A donor in a prolate valley and a magnetic field

The masses along x, y and z are 1, 1 and 5. In effective atomic units H = ½(p_x + A_x)² + ½(p_y + A_y)² + 0.1p_z² − 1/r, with A = 0.25(−y, x, 0) for a field B = 0.5. Enclose E, the second level with L_z = m = 0 and even parity under z → −z, in the 3D continuum.

Bounds are rounded outwards (lower ones down, upper ones up). Gaps and percentages come from the printed numbers.

Without the attraction the spectrum starts at E₀ = 0.25, the lowest Landau level.

Lowering every inverse mass to 0.2 and dropping the harmonic term leaves a Coulomb level with n = 2, so E ≥ −1/(2·0.2·2²) ≥ −0.6250.

To prove E ≥ ε, show that H − ε has at most one negative eigenvalue. For a share t of the kinetic energy, write H − ε = [t(p² + λ²)/2 − 1/r] + W. The bracket is diagonal in the Sturmians, which are Coulomb functions with the common exponent λ and ⟨1/r⟩ = 1. Its entries are tλn − 1, with n = radial nodes + ℓ + 1, so only the first few are negative. W is a sum of squares ‖Xψ‖². Projecting each Xψ on a few Sturmians can only lower it, and leaves a finite matrix (Bazley–Fox).

Take t = 0.2, λ = 2.05 and ε = −0.2203, so that W = 0.4|p_x − ip_y − 0.25i(x − iy)|² + 0.00625(x² + y²) + 0.00005 in this sector, where |X|² means X†X. Drop the last term, which is positive. Let c₁ to c₈ be ψ's coefficients on (nℓ) = 1s, 2s, 3s, 3d, 4s, 4d, 5s, 5d. The bracket is nonnegative on all others, and on these it gives
  −0.59c₁² − 0.18c₂² + 0.23c₃² + 0.23c₄² + 0.64c₅² + 0.64c₆² + 1.05c₇² + 1.05c₈².
Projected on n ≤ 3, the term in |p_x − ip_y − 0.25i(x − iy)|² adds
  0.400243(c₁ + 0.721076c₂ − 0.614229c₃ + 0.975971c₄ − 0.538879c₅ + 0.465752c₆ + 0.0545052c₇ − 0.0456023c₈)²
  + 0.293398(c₂ + 0.632741c₃ − 0.267330c₄ − 1.39529c₅ + 1.22703c₆ + 0.125413c₇ − 0.104928c₈)².
The term in x² + y² adds
  0.00145094(c₁ − (3√2/2)c₂ + √3 c₃ − (√6/2)c₄ − (1/2)c₅ + (1/2)c₆)²
  + 0.00362734(c₂ − √6 c₃ + (2√3/5)c₄ + (3√2/2)c₅ − (9√2/10)c₆ − (√10/5)c₇ + (√7/5)c₈)².
The sum has the diagonal −0.188, 0.332, 0.525, 0.636, 1.34, 1.17, 1.06, 1.06. Eliminating c₈ down to c₁ gives the pivots 1.06, 1.06, 1.17, 1.02, 0.628, 0.350, −9.2e-4, 6.12. With only one negative pivot, E ≥ −0.2203.

Now every square is projected on n ≤ N + 1 and ℓ ≤ max ℓ + 1. The upper bound is Rayleigh–Ritz's on n ≤ N, with its own λ, and both are checked in interval arithmetic.
N | max ℓ | functions | λ | t | lower | upper | gap/binding | seconds, given λ
2 | 1 | 2 | 2.1 | 0.19 | −0.23 | 0.12 | 1.0 | 0.1
3 | 2 | 4 | 1.9 | 0.2 | −0.162 | −0.066 | 0.28 | 0.09
5 | 4 | 9 | 1.9 | 0.17 | −0.112 | −0.0871 | 0.073 | 0.08
7 | 6 | 16 | 2.5 | 0.1 | −0.0977 | −0.09136 | 0.019 | 0.1
10 | 9 | 30 | 3 | 0.072 | −0.0934 | −0.09191 | 0.0044 | 0.1
14 | 13 | 56 | 4 | 0.041 | −0.09239 | −0.092011 | 0.0011 | 0.1
20 | 17 | 108 | 6 | 0.018 | −0.09213 | −0.092019 | 3.2e-4 | 0.1
28 | 21 | 198 | 8 | 0.0106 | −0.092048 | −0.0920207 | 8.0e-5 | 0.4
40 | 27 | 378 | 10 | 0.0068 | −0.0920279 | −0.0920209 | 2.0e-5 | 0.5
55 | 35 | 684 | 12 | 0.0047 | −0.0920231 | −0.0920209 | 6.4e-6 | 2
The binding energy obeys 0.3420209 ≤ E₀ − E ≤ 0.3420231, and relative gaps use its lower end. The earlier lower bounds fall short of the best upper one by 156% (heaviest mass) and 38% (the worked projection).

At N = 28 and ε = −0.092048, W = 0.4947|p_x − ip_y − 0.25i(x − iy)|² + 0.00033125(x² + y²) + 0.0947p_z² + 0.000198. Without the term in |p_x − ip_y − 0.25i(x − iy)|², the bound is −4.8; without x² + y², the bound is −0.0931; without p_z², the bound is −0.62.

Keeping only the lowest angular momenta, at N = 28 and the same λ, with t searched afresh:
max ℓ | its weight in ψ at N = 55 (uncertified) | lower | upper
0 | 0.7077 | −0.56 | 0.09
2 | 0.2608 | −0.34 | −0.069
4 | 0.0287 | −0.21 | −0.088
6 | 0.0025 | −0.118 | −0.0916
8 | 2.1e-4 | −0.092074 | −0.091976

The best Ritz function's moments (uncertified) are ⟨1/r⟩ ≈ 0.554, ⟨x² + y²⟩ ≈ 2.96, ⟨z²⟩ ≈ 3.44, ⟨p_x² + p_y²⟩ ≈ 0.457 and ⟨p_z²⟩ ≈ 1.41.

Other levels, bounded the same way:
sector | level | lower | upper | level − E ≥ | ≤
m = 0, odd in z | 1 | −0.20765 | −0.20762 | −0.11563 | −0.11559
m = −1, even in z | 1 | −0.17157 | −0.17155 | −0.07955 | −0.07952
m = −1, odd in z | 1 | −0.03715 | −0.03714 | 0.05487 | 0.05489
m = 0, even in z | 1 | −0.75831 | −0.75830 | −0.66629 | −0.66627

Varying B:
B | E₀ | binding at least | at most
0.15 | 0.075 | 0.28001 | 0.28003
0.35 | 0.175 | 0.32039 | 0.32041
0.5 | 0.25 | 0.34202 | 0.34203
0.7 | 0.35 | 0.36530 | 0.36531